Three strictly correlated electrons in a dot of 14 squares

In the continuous plane, the density ρ is constant on unit squares, listed with their lowest corners: A (1,0) 0.1, B (2,0) 0.1, C (1,1) 0.2, D (2,1) 0.2, E (1,2) 0.4, F (2,2) 0.3, G (0,3) 0.2, H (1,3) 0.4, J (2,3) 0.4, K (0,4) 0.1, L (1,4) 0.2, M (2,4) 0.2, P (3,4) 0.1, Q (0,5) 0.1. Pairs at distance d repel with w = 1/√(d² + 1). V is the least mean repulsion of any plan, a joint distribution of the 3 positions with density ρ.

Bounds on V are rounded outwards (lower ones down, upper ones up), and the constant κ is rounded up. Gaps come from the printed numbers.

With ∫rρ = (5.5, 9.2) and ∫r²ρ = 45.000, the mean d² of a pair is at most (45.000 − 114.89/3) ≈ 6.703, which would need a fixed centre of mass. As w is falling and convex in d², V ≥ 1.080.

A plan on cell centres becomes a continuous one, with the same distances, when all particles slide together across their cells. This one gives V ≤ 1.304:
probability | cells | d² | repulsion, rounded
0.1 | AFH | 5, 9, 2 | 0.4082 + 0.3162 + 0.5774 = 1.3018
0.05 | BEL | 5, 17, 4 | 0.4082 + 0.2357 + 0.4472 = 1.0911
0.05 | BHJ | 10, 9, 1 | 0.3015 + 0.3162 + 0.7071 = 1.3248
0.1 | CHM | 4, 10, 2 | 0.4472 + 0.3015 + 0.5774 = 1.3261
0.1 | CHP | 4, 13, 5 | 0.4472 + 0.2673 + 0.4082 = 1.1227
0.15 | DGJ | 8, 4, 4 | 0.3333 + 0.4472 + 0.4472 = 1.2277
0.05 | DHM | 5, 9, 2 | 0.4082 + 0.3162 + 0.5774 = 1.3018
0.15 | EFL | 1, 4, 5 | 0.7071 + 0.4472 + 0.4082 = 1.5625
0.1 | EJK | 2, 5, 5 | 0.5774 + 0.4082 + 0.4082 = 1.3938
0.1 | EJQ | 2, 10, 8 | 0.5774 + 0.3015 + 0.3333 = 1.2122
0.05 | FGM | 5, 4, 5 | 0.4082 + 0.4472 + 0.4082 = 1.2636

For a lower bound, take any plan and round each coordinate up or down at random, independently and without bias, to a mesh of spacing h. That adds a variance of h²/6 on average, so if w″ ≤ κ the repulsion rises by at most κh²/6 for each pair and axis, or κh² in all. Here w″ peaks at d² = 1.5, and κ = 0.203 suffices. Whatever the plan, each cell's weight goes equally to its corners, giving node occupations m. So for any potential u on the nodes, the rounded plan costs at least the mesh bound, Σmu + min(repulsion − Σu), minimized over all their configurations. For h = 1, with an optimal u rounded:
y = 0, x = 1, 2, 3: m = 0.025, 0.05, 0.025; u = 0.048, 0.066, 0.034
y = 1, x = 1, 2, 3: m = 0.075, 0.15, 0.075; u = 0.198, 0.243, 0.182
y = 2, x = 1, 2, 3: m = 0.15, 0.275, 0.125; u = 0.416, 0.531, 0.364
y = 3, x = 0, 1, 2, 3: m = 0.05, 0.25, 0.375, 0.175; u = 0.265, 0.562, 0.726, 0.51
y = 4, x = 0, 1, 2, 3, 4: m = 0.075, 0.225, 0.3, 0.175, 0.025; u = 0.226, 0.432, 0.562, 0.395, 0.189
y = 5, x = 0, 1, 2, 3, 4: m = 0.05, 0.1, 0.1, 0.075, 0.025; u = 0.124, 0.216, 0.262, 0.206, 0.093
y = 6, x = 0, 1: m = 0.025, 0.025; u = 0, 0.053
Rounded down, Σmu is 1.2691 and the minimum is −0.0953, with particles at (1, 1), (2, 3) and (3, 5).

Finer meshes, with upper bounds from sliding plans across cells of side h (the best of which stands for V in gap/V), give
h | nodes | mesh bound | κh², rounded up | V ≥ | V ≤ | gap/V | time
1 | 25 | 1.173 | 0.203 | 0.970 | 1.304 | 27% | 0.02 s
1/2 | 77 | 1.211 | 0.051 | 1.160 | 1.243 | 6.7% | 0.07 s
1/3 | 157 | 1.219 | 0.023 | 1.196 | 1.234 | 3.1% | 0.3 s
1/4 | 265 | 1.2225 | 0.0127 | 1.2098 | 1.2303 | 1.7% | 1 s

Averages over the finest plan (uncertified):
one electron in | the others' centre | nearest neighbour
A, around (1.5, 0.5) | (1.8, 3.5) | 2.5
B, around (2.5, 0.5) | (1.8, 3.5) | 2.5
C, around (1.5, 1.5) | (1.9, 3.8) | 2.0
D, around (2.5, 1.5) | (1.6, 3.8) | 2.0
E, around (1.5, 2.5) | (2.0, 3.4) | 1.6
F, around (2.5, 2.5) | (1.5, 3.4) | 1.7
G, around (0.5, 3.5) | (2.4, 2.9) | 1.9
H, around (1.5, 3.5) | (2.2, 2.8) | 1.7
J, around (2.5, 3.5) | (1.3, 2.9) | 1.7
K, around (0.5, 4.5) | (2.1, 2.6) | 2.3
L, around (1.5, 4.5) | (1.9, 2.2) | 1.9
M, around (2.5, 4.5) | (1.9, 2.4) | 1.9
P, around (3.5, 4.5) | (1.6, 2.8) | 2.3
Q, around (0.5, 5.5) | (2.0, 2.7) | 2.7